Lower bounds from smaller clusters, for charges (−1, −2, +1, −1, +2) of masses (2, 2, 1.5, 1.5, 1) in a plane

Five point charges move in a continuous plane, with H = Σ pᵢ²/2mᵢ + Σᵢ<ⱼ qᵢqⱼ/rᵢⱼ and ħ = 1. Particles 1 to 5 have charges −1, −2, +1, −1, +2 and masses 2, 2, 1.5, 1.5, 1. E is the bottom of the spectrum, at zero total momentum. Labels such as 13 name groups of particles. Bound E by splitting H.

Bounds are rounded outwards (lower ones down, upper ones up), with each ν in the sums over pairs rounded down. Gaps, and percentages of them, come from the printed numbers.

If H is split into pieces, E is at least the sum of their ground energies. An attraction −g/r with kinetic energy νk²/2, where the momentum k is conjugate to the separation, has the ground energy −2g²/ν. An isolated pair has ν = 1/mᵢ + 1/mⱼ:
attracting pairs | g | ν | energy alone
13 | 1 | 7/6 | −12/7
15 | 2 | 1.5 | −16/3
23 | 2 | 7/6 | −48/7
25 | 4 | 1.5 | −64/3
34 | 1 | 4/3 | −1.5
45 | 2 | 5/3 | −4.8

Drop the repulsions (12, 14, 24, 35) and divide each particle's kinetic energy equally among its attractions. Rounded down, the pairs get ν₁₃ = ν₂₃ = 0.4722; ν₁₅ = ν₂₅ = 7/12; ν₃₄ = 5/9; ν₄₅ = 2/3, so E ≥ −2[1/0.4722 + 4/(7/12) + 4/0.4722 + 16/(7/12) + 1/(5/9) + 4/(2/3)] ≥ −105.349. Better, particle 1 gives 0.28 to 13 and 0.72 to 15; 2 gives 0.29 to 23 and 0.71 to 25; 3 gives 0.21 to 13, 0.61 to 23 and 0.18 to 34; 4 gives 0.24 to 34 and 0.76 to 45; 5 gives 0.19 to 15, 0.76 to 25 and 0.05 to 45. Then ν₁₃ = ν₃₄ = 0.28; ν₁₅ = 0.55; ν₂₃ = 0.5516; ν₂₅ = 1.115; ν₄₅ = 0.5566, and E ≥ −2[2 × 1/0.28 + 4/0.55 + 4/0.5516 + 16/1.115 + 4/0.5566] ≥ −86.407.

At zero total momentum p₁ can be eliminated, and any combination Σcₙpₙ with cⱼ − cᵢ = 1 (and c₁ = 0) is conjugate to the separation of i and j. A semidefinite program picks
k₁₃ = 0.549p₂ + p₃ + 0.551p₄ + 0.481p₅, ν₁₃ = 0.477
k₁₅ = 0.705p₂ + 0.554p₃ + 0.632p₄ + p₅, ν₁₅ = 0.89
k₂₃ = −0.388p₂ + 0.612p₃ + 0.003p₄ − 0.179p₅, ν₂₃ = 0.819
k₂₅ = −0.465p₂ − 0.144p₃ + 0.535p₅, ν₂₅ = 1.322
k₃₄ = −0.384p₃ + 0.616p₄ + 0.058p₅, ν₃₄ = 0.516
k₄₅ = 0.061p₂ − 0.067p₃ − 0.693p₄ + 0.307p₅, ν₄₅ = 0.975
To three decimals, Σνk² is 0.999p₂² + 1.165p₃² + 1.164p₄² + 1.499p₅² + 0.999p₂·p₃ + 0.997p₂·p₄ + 0.999p₂·p₅ + 0.998p₃·p₄ + 0.999p₃·p₅ + 0.999p₄·p₅, and twice the kinetic energy is p₂² + 1.167p₃² + 1.167p₄² + 1.5p₅² + p₂·p₃ + p₂·p₄ + p₂·p₅ + p₃·p₄ + p₃·p₅ + p₄·p₅. Unrounded, the latter minus the former is positive semidefinite. So E ≥ −2[1/0.477 + 4/0.89 + 4/0.819 + 16/1.322 + 1/0.516 + 4/0.975] ≥ −59.237.

A triple can also keep part of a repulsion. Each takes a positive part of the kinetic form, which fixes its three ν (rounded here, with their shares of the isolated values; the rest of each is spent in triples that lack that pair). Its energy is at least inf (hφ)/φ for its Hamiltonian h and any φ > 0 (Barta). Here log φ is a polynomial of 255 terms in compactified distances, and Bernstein expansions verify the infimum. With optimized shares:
235: potential −1.98/r₂₃ − 1.48/r₂₅ + 2/r₃₅, with ν₂₃ = 0.9267 (79%), ν₂₅ = 0.5311 (35%), ν₃₅ = 0.4151 (25%). Its pair 23 alone would have −8.461, and the triple is above −8.9914.
123: potential −0.05/r₁₃ − 0.02/r₂₃ + 0.04/r₁₂, with ν₁₃ = 0.042709 (3.7%), ν₂₃ = 0.008783 (0.75%), ν₁₂ = 0.012756 (1.3%). Its pair 13 alone would have −0.1171, and the triple is above −0.1266.
134: potential −0.95/r₁₃ − 0.99/r₃₄ + 1/r₁₄, with ν₁₃ = 0.7051 (60%), ν₃₄ = 0.7961 (60%), ν₁₄ = 0.2113 (18%). Its pair 13 alone would have −2.560, and the triple is above −2.9620.
234: potential −0.01/r₃₄, with ν₂₃ = 0.000786 (0.067%), ν₃₄ = 0.009853 (0.74%), ν₂₄ = 0.005073 (0.43%). With one attraction only, the hydrogenic formula in the unrounded ν puts it above −0.0203.
125: potential −2/r₁₅ − 1.32/r₂₅ + 1.96/r₁₂, with ν₁₅ = 1.1128 (74%), ν₂₅ = 0.5046 (34%), ν₁₂ = 0.3238 (32%). Its pair 15 alone would have −7.189, and the triple is above −7.6953.
245: potential −1.2/r₂₅ − 2/r₄₅ + 2/r₂₄, with ν₂₅ = 0.4574 (30%), ν₄₅ = 1.1920 (72%), ν₂₄ = 0.3982 (34%). Its pair 45 alone would have −6.711, and the triple is above −6.8285.
No attraction goes to 135, 345 or 145. So E ≥ −8.9914 − 0.1266 − 2.9620 − 0.0203 − 7.6953 − 6.8285 ≥ −26.625.

From above, 300 correlated Gaussians give E ≤ −23.487, in ball arithmetic. Relative to that energy:
pieces | E ≥ | gap | seconds
pairs, equal shares | −105.349 | 349% | –
pairs, tuned shares | −86.407 | 268% | –
pairs, mixed momenta | −59.237 | 152% | 0.04
triples | −26.625 | 13% | 270
Thus −26.625 ≤ E ≤ −23.487, from the row for triples. Triples close 91% of the gap that pairs leave.

The rest is uncertified. The triples' own trial energies add up to −26.224, so up to about 13% of their gap comes from bounding them, and the rest from the splitting. With the repulsions dropped, the best triples would give about −57.0. In the Gaussian state the repulsion is 3.78 (12), 1.14 (14), 2.94 (24) and 4.36 (35), or 34% of the pairs' gap of 35.750. Each triple's mean in that state exceeds its bound. The last column is the loss, relative to |E|, of the best splitting without that triple and its copies.
triple | mean | excess, over all copies | loss without it
235 | −8.1519 | 0.8395 | 23%
123 | −0.0663 | 0.0603 | under 0.5%
134 | −2.2285 | 0.7335 | 5.5%
234 | −0.0130 | 0.0073 | under 0.5%
125 | −6.8928 | 0.8025 | 26%
245 | −6.1356 | 0.6929 | 23%

The relaxations' optimal ⟨1/r⟩, beside the Gaussian state's:
pairs | coupling | pairs' optimum | triples' optimum | Gaussians
12 | +2 | dropped | 2.3 | 1.89
13 | −1 | 8.39 | 4.1 | 2.87
14 | +1 | dropped | 1.7 | 1.14
15 | −2 | 8.99 | 4.0 | 2.22
23 | −2 | 9.77 | 4.9 | 2.74
24 | +2 | dropped | 2.0 | 1.47
25 | −4 | 12.1 | 8.8 | 10.3
34 | −1 | 7.75 | 3.6 | 2.03
35 | +2 | dropped | 2.5 | 2.18
45 | −2 | 8.21 | 3.4 | 1.66